Overlapping pair projectors on a graph of eight sites and nine bonds

Each site has d states, and Pᵢⱼ projects two sites on the pair state (i,j) = Σₖ|kk⟩/√d. Enclose the lowest eigenvalue E₀ of
  (a) H = −P₁₂ − 2P₂₃ − 2P₃₄ − 3P₃₅ − 3P₄₆ − 2P₅₆ − 2P₅₇ − P₆₈ − P₇₈, with d = 4
  (b) H = −3P₁₂ − 2P₂₃ − 3P₃₄ − 4P₃₅ − 4P₄₆ − 2P₅₆ − 4P₅₇ − 3P₆₈ − 4P₇₈, with d = 4
  (c) H = −4P₁₂ − 4P₂₃ − 3P₃₄ − 2P₃₅ − 4P₄₆ − 4P₅₆ − 2P₅₇ − 3P₆₈ − 4P₇₈, with d = 5

Bounds, including intermediate ones, are rounded outwards (lower ones down, upper ones up). Percentages come from the rounded numbers as printed.

(a) Giving each term its own lowest eigenvalue, E₀ ≥ −17. Two projectors that share a site obey PP′P = P/d², so their ranges overlap by 1/d. Divide each bond's coupling into weights w for its two ends. Around one site, Σ wP is then at most the top eigenvalue of the Gram matrix with diagonal w and other entries √(ww′)/d. That matrix is diagonal plus rank one, so a number λ, no less than any w, is at least that eigenvalue if Σ w/(dλ − (d − 1)w) ≤ 1. Split −H into the left sides of
  P₁₂ + P₂₃ ≤ 1.25, as 1/2 + 1/2 = 1
  P₂₃ + P₃₄ + (3/2)P₃₅ ≤ 1.83, as 1/4.32 + 1/4.32 + 1.5/2.82 ≤ 0.9949
  P₃₄ + (3/2)P₄₆ ≤ 1.65, as 1/3.6 + 1.5/2.1 ≤ 0.9921
  (3/2)P₃₅ + P₅₆ + P₅₇ ≤ 1.83, as 1.5/2.82 + 1/4.32 + 1/4.32 ≤ 0.9949
  (3/2)P₄₆ + P₅₆ + P₆₈ ≤ 1.83, as 1.5/2.82 + 1/4.32 + 1/4.32 ≤ 0.9949
  P₅₇ + P₇₈ ≤ 1.25, as 1/2 + 1/2 = 1
So E₀ ≥ −9.64.

For an upper bound, take 3a + b with a = (1,2)(3,5)(4,6)(7,8), b = (1,2)(3,4)(5,6)(7,8). Two such products, drawn together, form loops, and overlap by d^(loops − pairs). Pᵢⱼ multiplies that by 1 if i and j are an odd number of steps apart on a loop, by 1/d if an even number, and by 1/d² if on different loops. So
  ⟨a|H|a⟩ = −(8 + 9/16) = −137/16
  ⟨a|b⟩ = 1/4, ⟨a|H|b⟩ = −(1/4)(12 + 5/16) = −197/64
  ⟨b|H|b⟩ = −(6 + 11/16) = −107/16
and ⟨H⟩ = [9·(−137/16) + 6·(−197/64) − 107/16]/[9 + 6·(1/4) + 1] = −3271/368 ≤ −8.8885.

Hence −9.64 ≤ E₀ ≤ −8.8885, a gap of 9.6% of the trial energy's depth below the spectrum's mean (at −17/16).

(b) Term by term, E₀ ≥ −29. Split −H into the left sides of
  3P₁₂ + (3/2)P₂₃ ≤ 3.17, as 3/3.68 + 1.5/8.18 ≤ 0.9986
  (1/2)P₂₃ + 2P₃₄ + (5/2)P₃₅ ≤ 2.92, as 0.5/10.18 + 2/5.68 + 2.5/4.18 ≤ 0.9994
  P₃₄ + P₄₆ ≤ 1.25, as 1/2 + 1/2 = 1
  (3/2)P₃₅ + (1/2)P₅₆ + P₅₇ ≤ 1.71, as 1.5/2.34 + 0.5/5.34 + 1/3.84 ≤ 0.9951
  3P₄₆ + (3/2)P₅₆ + (5/2)P₆₈ ≤ 3.71, as 3/5.84 + 1.5/10.34 + 2.5/7.34 ≤ 0.9994
  3P₅₇ + (7/2)P₇₈ ≤ 4.1, as 3/7.4 + 3.5/5.9 ≤ 0.9987
  (1/2)P₆₈ + (1/2)P₇₈ ≤ 0.625, as 0.5/1 + 0.5/1 = 1
So E₀ ≥ −17.485.

For an upper bound, take 3a + b + c with a = (1,2)(3,5)(4,6)(7,8), b = (1,2)(3,4)(5,6)(7,8), c = (1,2)(3,4)(5,7)(6,8). So
  ⟨a|H|a⟩ = −(15 + 14/16) = −127/8
  ⟨a|b⟩ = 1/4, ⟨a|H|b⟩ = −(1/4)(20 + 9/16) = −329/64
  ⟨a|c⟩ = 1/16, ⟨a|H|c⟩ = −(1/16)(27 + 2/16) = −217/128
  ⟨b|H|b⟩ = −(12 + 17/16) = −209/16
  ⟨b|c⟩ = 1/4, ⟨b|H|c⟩ = −(1/4)(19 + 10/16) = −157/32
  ⟨c|H|c⟩ = −(13 + 16/16) = −14
and ⟨H⟩ = [9·(−127/8) + 6·(−329/64) + 6·(−217/128) − 209/16 + 2·(−157/32) − 14]/[9 + 6·(1/4) + 6·(1/16) + 1 + 2·(1/4) + 1] ≤ −16.5058.

Hence −17.485 ≤ E₀ ≤ −16.5058, a gap of 6.7% of the trial energy's depth below the spectrum's mean (at −29/16).

(c) Term by term, E₀ ≥ −30. Split −H into the left sides of
  4P₁₂ + (5/2)P₂₃ ≤ 4.24, as 4/5.2 + 2.5/11.2 ≤ 0.9925
  (3/2)P₂₃ + (5/2)P₃₄ + 2P₃₅ ≤ 2.95, as 1.5/8.75 + 2.5/4.75 + 2/6.75 ≤ 0.9941
  (1/2)P₃₄ + (1/2)P₄₆ ≤ 0.6, as 0.5/1 + 0.5/1 = 1
  (7/2)P₄₆ + 4P₅₆ + (5/2)P₆₈ ≤ 4.86, as 3.5/10.3 + 4/8.3 + 2.5/14.3 ≤ 0.9966
  2P₅₇ + 3P₇₈ ≤ 3.2, as 2/8 + 3/4 = 1
  (1/2)P₆₈ + P₇₈ ≤ 1.04, as 0.5/3.2 + 1/1.2 ≤ 0.9896
So E₀ ≥ −16.89.

For an upper bound, take 3a + 2b + c with a = (1,2)(3,4)(5,6)(7,8), b = (1,2)(3,5)(4,6)(7,8), c = (1,2)(3,4)(5,7)(6,8). So
  ⟨a|H|a⟩ = −(15 + 15/25) = −78/5
  ⟨a|b⟩ = 1/5, ⟨a|H|b⟩ = −(1/5)(21 + 9/25) = −534/125
  ⟨a|c⟩ = 1/5, ⟨a|H|c⟩ = −(1/5)(20 + 10/25) = −102/25
  ⟨b|H|b⟩ = −(14 + 16/25) = −366/25
  ⟨b|c⟩ = 1/25, ⟨b|H|c⟩ = −(1/25)(26 + 4/25) = −654/625
  ⟨c|H|c⟩ = −(12 + 18/25) = −318/25
and ⟨H⟩ = [9·(−78/5) + 12·(−534/125) + 6·(−102/25) + 4·(−366/25) + 4·(−654/625) − 318/25]/[9 + 12·(1/5) + 6·(1/5) + 4 + 4·(1/25) + 1] ≤ −16.4194.

Hence −16.89 ≤ E₀ ≤ −16.4194, a gap of 3.1% of the trial energy's depth below the spectrum's mean (at −6/5).